The occupation of π₆ in acetylacetone enol from density matrices under an energy cap

Acetylacetone enol, C₅H₈O₂, has the SMILES C/C(O)=C/C(C)=O, whose order numbers its heavy atoms. Its heavy atoms are held planar, with these (x, y, z) in Å and their images under x → −x: C1 (0, −0.36, −2.53), C2 (0, 0.31, −1.19), O3 (0, 1.63, −1.25), C4 (0, −0.37, 0.01), C5 (0, 0.36, 1.26), C6 (0, −0.41, 2.57), O7 (0, 1.61, 1.29), H on C1 (0, −1.45, −2.43), H on C1 (−0.88, −0.05, −3.10), H on O3 (0, 1.95, −0.29), H on C6 (0, −1.49, 2.43), H on C6 (0.88, −0.12, 3.15). The other hydrogens lie on the outer bisectors, with C–H = 1.09 Å. π means odd in x. Ĥ is the Coulomb Hamiltonian of 8 of its 10 valence π electrons (46 electrons in all are frozen) in 8 orbitals: π₂² π₃² π₄² π₅² of Hartree–Fock (RHF) in cc-pVDZ, and the 4 virtual π combinations closest to the STO-3G space. Its rounded integrals define a finite-basis problem, not the continuum one. Energies are in mEh, with totals counted from E(RHF) = −343.752 Eh. The Fock levels are π₂ −594 (34% each on C6 and H), π₃ −543 (40% on O3), π₄ −496 (47% on O7), π₅ −344 (56% on C4), π₆ 176 (37% on C2), π₇ 349 (31% on C4), π₈ 635 (49% on H) and π₉ 643 (48% on H). Percentages are uncertified weights of orbitals on atoms (all H together) and, below, of vectors in excitations i → a of the RHF determinant (only the largest are listed).

ψ is the lowest of 1764 ¹A′ states (in Cs), and A is the occupation of π₆, the number of electrons in that orbital. Operators are projected on these states. Enclose ⟨A⟩ in ψ by semidefinite programs over the 1108 elements of the one- and two-electron density matrices, given the electron number N, the spin S and an upper bound U on the energy. Bounds are rounded outwards. Widths are taken from the printed bounds; other table entries, intermediate steps and diagnostics use unrounded values.

The one-electron matrix of A has the rounded eigenvalues 0 (×7), 1. Filling the unrounded ones from either end with 4 pairs gives A₋ = 0 ≤ A ≤ A₊ = 2. Every state has ⟨O†O⟩ ≥ 0 for O ~ aa (D), a†a† (Q) and a†a (G), and ⟨O†O + OO†⟩ ≥ 0 for aaa (T1). For O ~ a†a that keep its spin and spatial symmetry, the eigenstate ψ also obeys 28 Brillouin equations ⟨[Ĥ, O]⟩ = 0 (B) and, being the lowest, stability, ⟨[O†, [Ĥ, O]]⟩ ≥ 0 (St). So ⟨A⟩ lies between the extremes of A over all density matrices that pass these tests and have ⟨Ĥ⟩ ≤ U; no gap is needed. With U = −39.78, from full CI, verified dual solutions give these intervals, whose widths are in units of 0.0454, the distance from RHF's 0 to the uncertified true 0.0454:
conditions | largest block | seconds | energy ≥ | ⟨A⟩ | width
D and occupations ≤ 2 | 36 | 1.0 | −2006 | [A₋, A₊] | 44
DQ | 36 | 1.6 | −86 | [0.00, 0.46] | 10
DQG | 64 | 3.4 | −44.4 | [0.015, 0.110] | 2.1
DQG + B | 64 | 3.7 | −44.4 | [0.015, 0.108] | 2.0
DQG + T1 | 168 | 9.7 | −40.52 | [0.029, 0.068] | 0.86
DQG + T1 + B | 168 | 13 | −40.52 | [0.030, 0.067] | 0.81

B removes under 3% of the DQG width. It cannot raise the energy bound, since the relaxed set is closed under orbital rotations. T1 takes the distance from that bound to U from 4.62 to 0.74, for which a square-root law predicts a width of 0.095×√(0.74/4.62) ≈ 0.038; it is 0.039. Keeping occupations between 0 and 2, DQG + B gives [0.01, 0.16] without D, [0.01, 0.17] without Q and [0.00, 0.46] without G.

On states of this N and S, with the squares O†O sorted by O's spin, the DQG certificates read, with rounded multipliers, A − 0.015 ⪰ 0.00251(U − Ĥ) + squares, whose mean in ψ includes 38% from singlet G, 29% from triplet G and 17% from singlet D; and 0.110 − A ⪰ 0.00813(U − Ĥ) + squares, whose mean in ψ includes 36% from singlet G, 25% from singlet D and 18% from singlet Q. DQG's extreme one-electron density matrices (uncertified) differ most in:
element | of A | at the minimum | in ψ | at the maximum
π₆ | 1 | 0.015 | 0.045 | 0.110
π₅–π₆ | 0 | 0.016 | 0.067 | 0.102
π₄–π₆ | 0 | 0.018 | 0.045 | 0.084
π₅ | 0 | 1.979 | 1.963 | 1.917
The minimum has |⟨[Ĥ, O]⟩| = 14 for the rotation of π₄ into π₆, and a violated doublet T1 condition, led by a(π₅) a(π₅) a(π₆). The maximum has |⟨[Ĥ, O]⟩| = 25 for the rotation of π₅ into π₆, and a violated doublet T1 condition, led by a(π₅) a(π₅) a(π₇).

Looser caps give these intervals, beside the extremes over genuine states under the same cap:
cap U | all ¹A′ states (uncertified) | DQG | DQG + B | DQG + B + St
none | – | [A₋, A₊] | [A₋, A₊] | [A₋, 1.90]
0 (RHF) | [0.00, 0.30] | [A₋, 0.33] | [A₋, 0.33] | [A₋, 0.33]
−38.4 (CISD) | [0.024, 0.075] | [0.01, 0.13] | [0.01, 0.12] | [0.01, 0.12]
−39.78 (full CI) | [0.0430, 0.0478] | [0.015, 0.110] | [0.015, 0.108] | [0.015, 0.108]